O(3) quantum rotors on the breathing pyrochlore lattice

Each site of the infinite breathing pyrochlore lattice (up and down tetrahedra share corners) has a unit vector n with 3 components, whose squared angular momentum L² has levels l(l + 1). A site has 3 up bonds and 3 down bonds.
H = ½ Σ L_i² − 2 Σ_up n_i·n_j − Σ_down n_i·n_j.
Bound the ground-state energy per site, e.

Bounds are rounded outwards (lower ones down, upper ones up). Gaps come from the printed bounds.

Write the coupling as −(9/2)n·γn, where the matrix γ has 2/9 on up bonds and 1/9 on down bonds. Then −1 ≤ γ ≤ 1, and dropping L² gives e ≥ −9/2. Next give each bond the share |γ_ij| of its ends' kinetic energy. Its ground state is rotation invariant, and there it is |γ_ij| times the pendulum L² − 9 cos θ, with cos θ = n_i·n_j, which is tridiagonal on the zonal harmonics C_l, since cos θ C_l = ((l + 1)C_(l+1) + l C_(l−1))/(2l + 1). Its off-diagonal entries are negative, so putting any positive numbers in place of the C_l bounds it by the least ratio of a row's value to its C_l. Successive ratios C_l/C_(l−1) = 0.587, 0.361, 0.238, 0.198, 1, 1, … give at least −5.283. The shares add up to ½ per site, so e ≥ −2.642.

Completing a square gives L_i² ≥ div F_i − F_i² for any tangent field F_i. For a matrix B = b(γ), let F_i be the part of (Bn)_i tangent to the sphere, and s = n_i·(Bn)_i. Then L_i² ≥ 2(B_ii − s) + s² − (Bn)_i², and s² − 2s ≥ −1. What is left of H is a quadratic form in unit vectors, which its extreme eigenvalue bounds, so
e ≥ tr b − 1/2 − ½ max(b² + 9γ),
with the trace taken per site and the maximum over −1 ≤ γ ≤ 1. Closed walks, with steps u = 2/9 and v = 1/9, give tr γ² = 3u² + 3v² = 5/27, tr γ³ = 6u³ + 6v³ = 2/27, tr γ⁴ = 21u⁴ + 36u²v² + 21v⁴ = 167/2187, tr γ⁵ = 60u⁵ + 90u³v² + 90u²v³ + 60v⁵ = 340/6561 and tr γ⁶ = 183u⁶ + 459u⁴v² + 228u³v³ + 459u²v⁴ + 183v⁶ ≈ 0.0431, while tr γ = 0.
b = 2.43 − 1.85γ has tr b = 2.43 and b² + 9γ = 5.9049 + 0.009γ + 3.4225γ² ≤ 9.337, so e ≥ −2.739.
b = 2.98 − 1.76γ − 1.03γ² has tr b ≈ 2.78926 and b² + 9γ = 8.8804 − 1.4896γ − 3.0412γ² + 3.6256γ³ + 1.0609γ⁴ ≤ 9.037, so e ≥ −2.230.
b = 3 − 1.58γ − 0.8γ² − 0.46γ³ has tr b ≈ 2.81778 and b² + 9γ = 9 − 0.48γ − 2.3036γ² − 0.232γ³ + 2.0936γ⁴ + 0.736γ⁵ + 0.2116γ⁶ ≤ 9.026, so e ≥ −2.196.
The spherical model's b = √(9 − 9γ) has tr b ≥ 2.8944 by Gauss quadrature, so e ≥ −2.106, which is the spin-wave energy less 1/2.

From above, independent rotors with |ψ|² = exp(κ cos θ) have ⟨cos θ⟩ = m(κ) = coth κ − 1/κ and energy ¼κm − (9/2)m². At κ = 5.4, m = 0.81486 and e ≤ −1.887. The bound from a Jastrow state, |ψ|² = exp(−0.46 × potential energy), is only −0.487. If |ψ|² is the distribution of the directions of correlated Gaussian vectors, the bound is only −1.390.

The table collects the lower bounds, by the degree of b. Gaps to −1.887 are relative to the best trial state's |e|, 1.887.
method | e ≥ | gap | seconds
single bonds | −2.642 | 40% | –
degree 1 | −2.739 | 45% | 0.003
degree 2 | −2.230 | 18% | 0.006
degree 3 | −2.196 | 16% | 0.005
degree 5 | −2.125 | 13% | 0.01
degree 8 | −2.110 | 12% | 0.05
square root | −2.106 | 12% | 0.1
So −2.106 ≤ e ≤ −1.887. Second-order perturbation theory gives −(3/2 × 4 + 3/2 × 1)/6 ≈ −1.250, above a trial state. Spin waves give −9/2 + 2.894 ≈ −1.61, above a trial state.

With the coupling scaled, and the better lower bound's gap relative to the size of the upper bound:
factor | e ≥ (bonds) | e ≥ (square root) | e ≤ | state | gap
1/8 | −0.0990 | −0.0362 | −0.0181 | Jastrow | 100%
1/4 | −0.342 | −0.178 | −0.071 | Gaussian | 151%
1/2 | −1.018 | −0.704 | −0.527 | product | 34%
2 | −6.261 | −5.407 | −5.140 | product | 5.2%
4 | −14.03 | −12.72 | −12.37 | product | 2.8%
16 | −63.83 | −60.93 | −60.37 | product | 0.93%